From DQG towards DQG+T1+T2, one inequality at a time: Cl₃⁺ with Cl–Cl at 2.4 Å, (6e, 5o)

The model geometry is C2v, with these bond lengths in Å: Cl1–Cl2, Cl2–Cl3 2.03. Angle: Cl1–Cl2–Cl3 109°. From there Cl1–Cl2 and Cl2–Cl3 are set to 2.4 Å, the pieces moving rigidly. H is the Coulomb Hamiltonian of 6 electrons in the 5 natural orbitals of a ¹A₁ CASSCF/cc-pVDZ solution, with 22 inner orbitals (11 a₁, 1 a₂, 3 b₁, 7 b₂) kept full. This finite model is defined by its integrals in double precision, and its lower bounds say nothing about the continuum.

Orbitals (C2v labels; main atomic weights):
1 (a₂): nonbonding π; Cl1/Cl3 3p 100%
2 (b₁): π*(Cl–Cl); Cl1/Cl3 3p 78%, Cl2 3p 22%
3 (b₂): σ(Cl–Cl); Cl2 3p 56%, Cl1/Cl3 3p 41%
4 (b₂): σ*(Cl–Cl); Cl1/Cl3 3p 58%, Cl2 3p 39%
5 (a₁): σ*(Cl–Cl); Cl1/Cl3 3p 73%, Cl2 3p 22%

The determinant Φ with occupations |22200⟩ lies at −1377.9731 hartree. E is H's lowest singlet eigenvalue, in millihartree (mEh) from there, and −E will be called the correlation energy. Starting from the DQG lower bound, how much does each short violated inequality of type T1 or T2 buy?

Energy bounds are rounded outwards (lower ones down, upper ones up). The gaps and percentages that follow come from the printed numbers.

⟨H⟩ is linear in the one- and two-electron density matrices (the moments), so its minimum under conditions that every state obeys is a lower bound, here certified in interval arithmetic. The minimizing moments are called the optimum. With annihilators a, occupations n = a†a and their total N, ⟨B†B⟩ ≥ 0 for any linear combination B of monomials aa (D), a†a† (Q) or a†a (G). For aaa (T1) or a†aa (T2), the three-electron terms cancel in ⟨B†B + BB†⟩ ≥ 0. The moments are spin-invariant, and obey the sum rules ⟨X(N − 6)⟩ = ⟨XS_z⟩ = 0 for X = 1 or a†a.

Full CI (17 ¹A₁ functions) gives a state Ψ with the leading weights |22200⟩ 0.945, |22020⟩ 0.027, |11211⟩ 0.0088, |22002⟩ 0.0077, |20202⟩ 0.0062, |02202⟩ 0.0019 and occupations 1.985, 1.975, 1.929, 0.069, 0.042. Ψ proves E ≤ −27.9660 and is numerically exact, so a lower bound's gap to that is its own slack. DQG gives E ≥ −40.27, a gap of 44% of the correlation energy, and DQG+T1+T2 gives E ≥ −28.1079 (0.51%, in 0.09 s). Each step below finds a few monomials that expose a violation in the last optimum, imposes the condition on all their combinations (a small block of its matrix), and minimizes again. Progress is given as a share of the way from DQG to DQG+T1+T2. Moments are uncertified, and those of the DQG optimum include the occupations 1.938, 1.911, 1.861, 0.124, 0.166.

Step 1. The optimum violates T2 on orbitals 3 [σ(Cl–Cl)] and 4, 5 [σ*(Cl–Cl)]. Take B₁ = a†₃↓a₅↑a₄↑ and B₂ = a†₄↓a₅↑a₃↑ (braces are anticommutators).
rounded mean of | Ψ | DQG
{B₁†, B₁} = (1−n₃↓)n₄↑n₅↑ + n₃↓(1−n₄↑)(1−n₅↑) = n₃↓ − n₃↓n₄↑ − n₃↓n₅↑ + n₄↑n₅↑ | 0.946 | 0.940
{B₂†, B₂} = n₃↑(1−n₄↓)n₅↑ + (1−n₃↑)n₄↓(1−n₅↑) | 0.035 | 0.040
{B₁†, B₂} = −[n₅↑ + (1−n₅↑)]a†₄↑a†₄↓a₃↓a₃↑ = −a†₄↑a†₄↓a₃↓a₃↑ | 0.162 | 0.221
In the last column the cross term's size exceeds the Cauchy–Schwarz limit √(0.940×0.040) = 0.194. For B = B₁ − 4B₂, ⟨B†B + BB†⟩ = 0.940 + 16×0.040 − 8×0.221 = −0.188, against 0.210 in Ψ. Then E ≥ −40.17, up by 0.10, and 0.8% of the way.

Step 2. The optimum violates T2 on orbitals 1 [nonbonding π], 3 [σ(Cl–Cl)] and 4 [σ*(Cl–Cl)]. Take B₁ = a†₄↓a₃↓a₁↑ and B₂ = a†₃↑a₄↑a₁↑.
rounded mean of | Ψ | after step 1
{B₁†, B₁} = n₁↑n₃↓(1−n₄↓) + (1−n₁↑)(1−n₃↓)n₄↓ = n₄↓ + n₁↑n₃↓ − n₁↑n₄↓ − n₃↓n₄↓ | 0.954 | 0.938
{B₂†, B₂} = n₁↑(1−n₃↑)n₄↑ + (1−n₁↑)n₃↑(1−n₄↑) | 0.032 | 0.042
{B₁†, B₂} = [n₁↑ + (1−n₁↑)]a†₃↑a†₃↓a₄↓a₄↑ = a†₃↑a†₃↓a₄↓a₄↑ | −0.162 | −0.219
In the last column the cross term's size exceeds the Cauchy–Schwarz limit √(0.938×0.042) = 0.198. For B = B₁ + 4B₂, ⟨B†B + BB†⟩ = 0.938 + 16×0.042 − 8×0.219 = −0.142, against 0.170 in Ψ. Then E ≥ −40.10, up by 0.07, and 1.4% of the way.

Step 3. The optimum violates T2 on orbitals 3 [σ(Cl–Cl)] and 4, 5 [σ*(Cl–Cl)]. Take B₁ = a†₃↓a₅↑a₄↑ and B₂ = a†₅↓a₄↑a₃↑.
rounded mean of | Ψ | after step 2
{B₁†, B₁} = (1−n₃↓)n₄↑n₅↑ + n₃↓(1−n₄↑)(1−n₅↑) = n₃↓ − n₃↓n₄↑ − n₃↓n₅↑ + n₄↑n₅↑ | 0.946 | 0.930
{B₂†, B₂} = n₃↑n₄↑(1−n₅↓) + (1−n₃↑)(1−n₄↑)n₅↓ | 0.009 | 0.009
{B₁†, B₂} = [n₄↑ + (1−n₄↑)]a†₅↑a†₅↓a₃↓a₃↑ = a†₅↑a†₅↓a₃↓a₃↑ | −0.086 | −0.124
In the last column the cross term's size exceeds the Cauchy–Schwarz limit √(0.930×0.009) = 0.091. For B = B₁ + 6B₂, ⟨B†B + BB†⟩ = 0.930 + 36×0.009 − 12×0.124 = −0.234, against 0.238 in Ψ. Then E ≥ −39.97, up by 0.13, and 2.5% of the way.

Step 4. The optimum violates T1 on orbitals 3 [σ(Cl–Cl)] and 4, 5 [σ*(Cl–Cl)]. Take B₁ = a₅↓a₅↑a₃↑ and B₂ = a₄↓a₄↑a₃↑.
rounded mean of | Ψ | after step 3
{B₁†, B₁} = n₃↑n₅↑n₅↓ + (1−n₃↑)(1−n₅↑)(1−n₅↓) = 1 − n₃↑ − n₅↑ − n₅↓ + n₃↑n₅↑ + n₃↑n₅↓ + n₅↑n₅↓ | 0.035 | 0.028
{B₂†, B₂} = n₃↑n₄↑n₄↓ + (1−n₃↑)(1−n₄↑)(1−n₄↓) | 0.010 | 0.013
{B₁†, B₂} = [n₃↑ + (1−n₃↑)]a†₅↑a†₅↓a₄↓a₄↑ = a†₅↑a†₅↓a₄↓a₄↑ | 0.018 | 0.025
In the last column the cross term's size exceeds the Cauchy–Schwarz limit √(0.028×0.013) = 0.019. For B = B₁ − B₂, ⟨B†B + BB†⟩ = 0.028 + 0.013 − 2×0.025 = −0.009, against 0.009 in Ψ. Then E ≥ −39.86, up by 0.11, and 3.4% of the way.

Step 5. The optimum violates T2 on orbitals 2 [π*(Cl–Cl)], 3 [σ(Cl–Cl)] and 4 [σ*(Cl–Cl)]. Take B₁ = a†₄↓a₃↓a₂↑, B₂ = a†₃↑a₄↑a₂↑ and B₃ = a†₂↓a₄↑a₃↓.
rounded mean of | Ψ | after step 4
{B₁†, B₁} = n₂↑n₃↓(1−n₄↓) + (1−n₂↑)(1−n₃↓)n₄↓ = n₄↓ + n₂↑n₃↓ − n₂↑n₄↓ − n₃↓n₄↓ | 0.950 | 0.927
{B₂†, B₂} = n₂↑(1−n₃↑)n₄↑ + (1−n₂↑)n₃↑(1−n₄↑) | 0.036 | 0.053
{B₃†, B₃} = (1−n₂↓)n₃↓n₄↑ + n₂↓(1−n₃↓)(1−n₄↑) | 0.011 | 0.017
{B₁†, B₂} = [n₂↑ + (1−n₂↑)]a†₃↑a†₃↓a₄↓a₄↑ = a†₃↑a†₃↓a₄↓a₄↑ | −0.162 | −0.216
{B₁†, B₃} = [n₃↓ + (1−n₃↓)]a†₂↑a†₂↓a₄↓a₄↑ = a†₂↑a†₂↓a₄↓a₄↑ | −0.035 | −0.029
{B₂†, B₃} = [n₄↑ + (1−n₄↑)]a†₂↑a†₂↓a₃↓a₃↑ = a†₂↑a†₂↓a₃↓a₃↑ | 0.013 | 0.026
For B = B₁ + 4B₂ − 3B₃, the last column gives ⟨B†B + BB†⟩ = 0.927 + 16×0.053 + 9×0.017 − 8×0.216 + 6×0.029 − 24×0.026 = −0.250, against 0.227 in Ψ. Then E ≥ −39.63, up by 0.23, and 5.3% of the way.

Step 6. The optimum violates T2 on orbitals 1 [nonbonding π], 2 [π*(Cl–Cl)] and 4, 5 [σ*(Cl–Cl)]. Take B₁ = a†₂↑a₄↑a₁↑ and B₂ = a†₄↓a₅↓a₄↑.
rounded mean of | Ψ | after step 5
{B₁†, B₁} = n₁↑(1−n₂↑)n₄↑ + (1−n₁↑)n₂↑(1−n₄↑) = n₂↑ − n₁↑n₂↑ + n₁↑n₄↑ − n₂↑n₄↑ | 0.008 | 0.033
{B₂†, B₂} = n₄↑(1−n₄↓)n₅↓ + (1−n₄↑)n₄↓(1−n₅↓) | 0.009 | 0.001
{B₁†, B₂} = −[n₄↑ + (1−n₄↑)]a†₁↑a†₄↓a₅↓a₂↑ = −a†₁↑a†₄↓a₅↓a₂↑ | 0.004 | 0.016
In the last column the cross term's size exceeds the Cauchy–Schwarz limit √(0.033×0.001) = 0.006. For B = B₁ − 2B₂, ⟨B†B + BB†⟩ = 0.033 + 4×0.001 − 4×0.016 = −0.027, against 0.028 in Ψ. Then E ≥ −39.55, up by 0.08, and 5.9% of the way.

Step 7. The optimum violates T2 on orbitals 1 [nonbonding π], 2 [π*(Cl–Cl)] and 4, 5 [σ*(Cl–Cl)]. Take B₁ = a†₂↓a₅↑a₄↑ and B₂ = a†₄↓a₄↑a₁↑.
rounded mean of | Ψ | after step 6
{B₁†, B₁} = (1−n₂↓)n₄↑n₅↑ + n₂↓(1−n₄↑)(1−n₅↑) = n₂↓ − n₂↓n₄↑ − n₂↓n₅↑ + n₄↑n₅↑ | 0.946 | 0.902
{B₂†, B₂} = n₁↑n₄↑(1−n₄↓) + (1−n₁↑)(1−n₄↑)n₄↓ | 0.004 | −0.002
{B₁†, B₂} = −[n₄↑ + (1−n₄↑)]a†₄↓a†₅↑a₂↓a₁↑ = −a†₄↓a†₅↑a₂↓a₁↑ | −0.046 | −0.062
The last column's −0.002 for B₂ is already impossible, and the cross term makes it worse. For B = B₁ + 9B₂, ⟨B†B + BB†⟩ = 0.902 − 81×0.002 − 18×0.062 = −0.376, against 0.442 in Ψ. Then E ≥ −39.33, up by 0.22, and 7.7% of the way.

Step 8. The optimum violates T1 on orbitals 1 [nonbonding π], 2 [π*(Cl–Cl)], 3 [σ(Cl–Cl)] and 4, 5 [σ*(Cl–Cl)]. Take B₁ = a₃↑a₂↑a₁↓ and B₂ = a₅↑a₄↓a₃↑.
rounded mean of | Ψ | after step 7
{B₁†, B₁} = n₁↓n₂↑n₃↑ + (1−n₁↓)(1−n₂↑)(1−n₃↑) = 1 − n₁↓ − n₂↑ − n₃↑ + n₁↓n₂↑ + n₁↓n₃↑ + n₂↑n₃↑ | 0.950 | 0.903
{B₂†, B₂} = n₃↑n₄↓n₅↑ + (1−n₃↑)(1−n₄↓)(1−n₅↑) | 0.004 | −0.001
{B₁†, B₂} = [n₃↑ + (1−n₃↑)]a†₁↓a†₂↑a₅↑a₄↓ = a†₁↓a†₂↑a₅↑a₄↓ | −0.045 | −0.065
The last column's −0.001 for B₂ is already impossible, and the cross term makes it worse. For B = B₁ + 9B₂, ⟨B†B + BB†⟩ = 0.903 − 81×0.001 − 18×0.065 = −0.348, against 0.464 in Ψ. Then E ≥ −39.15, up by 0.18, and 9.2% of the way.

Some later steps, taken in the same way:
step | type | the block's lowest eigenvalue | E ≥ | of the way | gap over −E
10 | T2 | −0.0051 | −38.79 | 12% | 39%
15 | T1 | −0.0033 | −38.17 | 17% | 36%
20 | T2 | −0.0034 | −37.72 | 21% | 35%
30 | T2 | −0.0022 | −36.27 | 33% | 30%
40 | T1 | −0.0014 | −35.79 | 37% | 28%

At step 10, withdrawing the block of step 1, 2, 3, 4, 5, 6, 7 or 8 would cost under 0.01, 0.04, 0.02, 0.14, 0.21, under 0.01, 0.15 or 0.16 mEh. After step 40, the whole matrices still have an eigenvalue of −0.0092 in T1 and −0.021 in T2.